Band bottom of a tetragonal array of quantum dots with space group P4̄

A particle in the infinite continuum has H = −∇²/(4π²) + V. The cell is spanned by perpendicular vectors of lengths 1, 1 and 1.25. With centres in fractional coordinates, V = −1 in cubes of side 0.42 (parallel to the axes) centred at (1/8, 3/4, 0.2), (1/4, 1/8, 0.8), (3/4, 7/8, 0.8) and (7/8, 1/4, 0.2); and V = 0 elsewhere. Bound its least energy E₀.

Bounds are rounded outwards (lower ones down, upper ones up), and each term in a sum's upper bound is rounded up. Percentage widths come from the printed numbers.

The cubes fill f = 4×0.42³/1.25 ≈ 0.237082 of the cell. So ⟨V⟩ ≈ −0.237082, its variance is σ² ≈ 0.1809, and −1 ≤ E₀ ≤ −0.2370. Wave vectors are listed in the reciprocal basis, so exp(2πi G·r) is periodic for integers G = (h, j, l), and |G|² = h² + j² + 0.64l². The ground state is periodic, and every wave but the constant has kinetic energy t = |G|² ≥ 0.64. Temple's bound fails, since 0.64 − 1 doesn't exceed ⟨V⟩. Capping all those t at 0.64 lowers H to 0.64 + V minus 0.64 times the projector on the constant. So E is a lower bound if 0.64 + V − E is positive, with harmonic mean at least 0.64. At E = −0.6092 that mean is 1/(0.237082/0.2492 + 0.762918/1.2492) ≈ 0.64016.

The Fourier coefficients are V(G) = V f F S, where F is the product of sin x/x at x = π × side × each Cartesian component of G, and S is the mean of exp(−2πi G·r) over the centres. Let w sum |V(G)|² over a set of equivalent G, so that by Parseval the w total σ². Among the first shells, it vanishes for (1, 1, 0). Off the constant, H ≥ t − 1, so by the Schur complement any E below −0.36 with Σ w/(t − 1 − E) ≤ ⟨V⟩ − E is a lower bound. Try E = −0.4353, with F and w calculated from unrounded values:

G | count | t | F | S | w | w/(t − 0.5647) ≤
(0, 0, 1) | 2 | 0.64 | 0.824 | 0.309 | 0.0072951 | 0.09689
(1, 0, 0) | 4 | 1 | 0.734 | 0.354 | 0.01514 | 0.03479
(1, 0, 1) | 8 | 1.64 | 0.605 | 0.109 − 0.336i | 0.020583 | 0.01915
(0, 0, 2) | 2 | 2.56 | 0.406 | −0.809 | 0.01214 | 0.00609
(1, 1, 1) | 8 | 2.64 | 0.444 | −0.672i | 0.04013 | 0.01934
(1, 0, 2) | 8 | 3.56 | 0.298 | −0.286 − 0.208i | 0.00500 | 0.00167
(2, 0, 0) | 4 | 4 | 0.183 | −0.5 | 0.00187 | 0.00055

The remaining 0.07874, or 44% of σ², has t ≥ 4.56 and adds at most 0.01971. The total, 0.19819, is under ⟨V⟩ − E ≥ 0.19821, so E₀ ≥ −0.4353, which beats −0.6092.

Now keep all waves below t = Λ, and write [g] for a function's matrix in them. Schur's bound subtracts ([V²] − [V]²)/(Λ − 1 − E) from [V]. Capping the kinetic energy at Λ replaces [V] by [1/(Λ + V − E)]⁻¹ − Λ + E, since a positive g is at least [1/g]⁻¹. Either way, E is a lower bound if t plus that matrix has no eigenvalue below E.

waves | Λ | Ritz (upper) | Schur | capped | width/(⟨V⟩ − E₀) | time
1 | 0.640 | −0.23 | −0.73 | −0.61 | 505% | 6 ms
19 | 2.56 | −0.277 | −0.369 | −0.353 | 101% | 9 ms
41 | 4.56 | −0.303 | −0.334 | −0.330 | 36% | 15 ms
139 | 9.64 | −0.3097 | −0.3187 | −0.3183 | 11% | 0.1 s
399 | 18.2 | −0.3120 | −0.3149 | −0.3148 | 3.7% | 1.1 s
1011 | 33.4 | −0.3123 | −0.3137 | −0.3137 | 1.9% | 17 s

So −0.3137 ≤ E₀ ≤ −0.3123. The table's percentages take ⟨V⟩ − E₀ as 0.075218. From 139 waves on, the width falls about as Λ^−1.5. The Ritz state has kinetic energy 0.082, and 39% of its weight in the cubes, which fill 24%.

Second-order perturbation theory has Σw/t ≈ 0.01140 + 0.01514 + 0.01255 + 0.00474 + 0.01520 + 0.00140 + 0.00047, plus at most 0.01727. Its energy, in [−0.3153, −0.2979], isn't placed on either side of E₀ by these bounds.

At other strengths:

V scaled by | ⟨V⟩ | capped, one wave | E₀ from 399 waves
−1 | 0.2371 | 0.0984 | [0.1805, 0.1821]
0.25 | −0.0593 | −0.0807 | [−0.06369, −0.06354]
1 | −0.2371 | −0.6092 | [−0.3148, −0.3120]
4 | −0.9483 | −3.5319 | [−2.169, −2.125]